Entropy of a five-state model with exclusions up to second neighbours on the square lattice

Each site of the infinite square lattice is in one of the states a, b, c, d, e. Horizontal, vertical and diagonal neighbours must form one of the pairs aa, ab, ac, ad, ae, bc, de, in either order. All allowed configurations have weight 1. Bound κ = lim Z^(1/N), where Z sums these weights on a rectangle of N sites with free boundaries. The entropy per site is ln κ.

Bounds are rounded outwards (lower ones down, upper ones up). Gaps and percentages come from the printed numbers.

Let λₙ and μₙ be the growth factors of Z per row on an open strip and on a cylinder, with rows of n sites. Building Z column by column instead uses a matrix S that is symmetric, because the weights are mirror symmetric. Rayleigh's principle for S, with half of a strip as trial vector, gives κ^(n−m) ≥ λₙ/λₘ for odd m < n, and tr Sⁿ gives κⁿ ≤ μₙ for even n (Calkin–Wilf).

Each growth factor is the top eigenvalue of a transfer matrix T. Rows equivalent under spatial symmetry, exchanging d with e, exchanging b with c or exchanging b with d and c with e form one class, as do those joined by a slash, which continue alike. Entry (i, j) sums the weights of all rows of class j that can follow one of class i. Rows that are forbidden, or that nothing can follow, are left out.

Strip of 1, on a, b: T = [1 4; 1 1], so λ₁ = 3.
Strip of 2, on aa, ab, bc: T = [1 8 4; 1 2 0; 1 0 0] has the characteristic factor x³ − 3x² − 10x + 8, so λ₂ ≈ 4.7505. Closing it changes nothing, so μ₂ = λ₂.
Strip of 3, on aaa, aab, aba/bab, abc, bac, bad, bcb: T = [1 8 8 8 4 8 4; 1 5 2 1 1 2 0; 1 2 2 0 0 0 0; 1 1 0 0 0 0 0; 1 2 0 0 1 0 0; 1 2 0 0 0 1 0; 1 0 0 0 0 0 0] maps (50, 21, 11, 7, 10, 10, 5) to (502, 214, 114, 71, 102, 102, 50), so 50/5 ≤ λ₃ ≤ 114/11. Numerically, λ₃ ≈ 10.164.
Cylinder of 3, on aaa, aab, abc: T = [1 12 12; 1 3 0; 1 0 0] has the characteristic factor x³ − 4x² − 21x + 36, so μ₃ ≈ 6.4019.
Strip of 4, on aaaa, aaab, aaba, aabc, abab/baab, abac, abad, abca, abcb/bacb/bade, baac, baad, babc, bcbc: T = [1 8 8 8 12 8 16 4 32 4 8 8 4; 1 5 5 4 3 2 4 1 4 1 2 1 0; 1 5 2 1 3 1 2 0 0 1 2 1 0; 1 4 1 1 0 0 0 0 0 0 0 0 0; 1 2 2 0 3 0 0 0 0 0 0 0 0; 1 2 1 0 0 1 0 0 0 1 0 0 0; 1 2 1 0 0 0 1 0 0 0 1 0 0; 1 2 0 0 0 0 0 0 0 1 0 0 0; 1 1 0 0 0 0 0 0 0 0 0 0 0; 1 2 2 0 0 2 0 1 0 1 0 0 0; 1 2 2 0 0 0 2 0 0 0 1 0 0; 1 1 1 0 0 0 0 0 0 0 0 0 0; 1 0 0 0 0 0 0 0 0 0 0 0 0] maps (274, 108, 76, 45, 42, 35, 35, 29, 21, 43, 41, 25, 15) to (4998, 1973, 1392, 827, 768, 644, 642, 533, 382, 784, 753, 458, 274), so 382/21 ≤ λ₄ ≤ 644/35. Numerically, λ₄ ≈ 18.286.
Cylinder of 4, on aaaa, aaab, aabc, abab, abac, abad, abcb, bcbc: T = [1 16 16 8 8 16 16 4; 1 7 2 2 1 2 1 0; 1 2 1 0 0 0 0 0; 1 4 0 2 0 0 0 0; 1 2 0 0 1 0 0 0; 1 2 0 0 0 1 0 0; 1 1 0 0 0 0 0 0; 1 0 0 0 0 0 0 0] maps (97, 29, 12, 18, 12, 12, 9, 7) to (1357, 405, 167, 249, 167, 167, 126, 97), so 249/18 ≤ μ₄ ≤ 126/9. Numerically, μ₄ ≈ 13.954.

Each eigenvalue lies between a Rayleigh quotient and the largest ratio (Tv)ᵢ/vᵢ of a positive vector (Collatz–Wielandt), and what follows uses those enclosures unrounded, or the exact values. The table takes the best m, and gives the least gap so far in ln κ over the entropy, Δ ≈ 0.65 per site. The time at n = 5 includes finding μ₅.
n | m | κ ≥ | κ ≤ | gap/Δ | time
2 | 1 | 1.5835 | 2.1796 | 49% | <0.01 s
3 | 1 | 1.8406 | – | 26% | <0.01 s
4 | 1 | 1.8266 | 1.9328 | 7.5% | <0.01 s
5 | 3 | 1.8840 | – | 3.9% | 0.02 s
6 | 3 | 1.8802 | 1.9107 | 2.2% | 0.2 s
7 | 5 | 1.8996 | – | 0.90% | 0.3 s
8 | 5 | 1.89858 | 1.90781 | 0.66% | 9 s

Parity matters here: λ₃/λ₂ = 2.140 exceeds κ and μ₃^(1/3) = 1.857 is below κ. The trial vector may also weight the states a, b, c, d, e along each side of the strip: (3, 1, 1, 1, 1) lifts √(λ₃/λ₁) from 1.8406 to 1.9024, and (3, 1, 1, 1, 1) lifts √(λ₅/λ₃) from 1.88400 to 1.90684.

Altogether 1.90684 ≤ κ ≤ 1.90781, so 0.64544 ≤ ln κ ≤ 0.64596. Averaging each interaction independently, like Pauling, gives κ ≈ 5 × (13/25)² × 169/625 = 0.36558, whose logarithm lies 254% of Δ below the lower bound.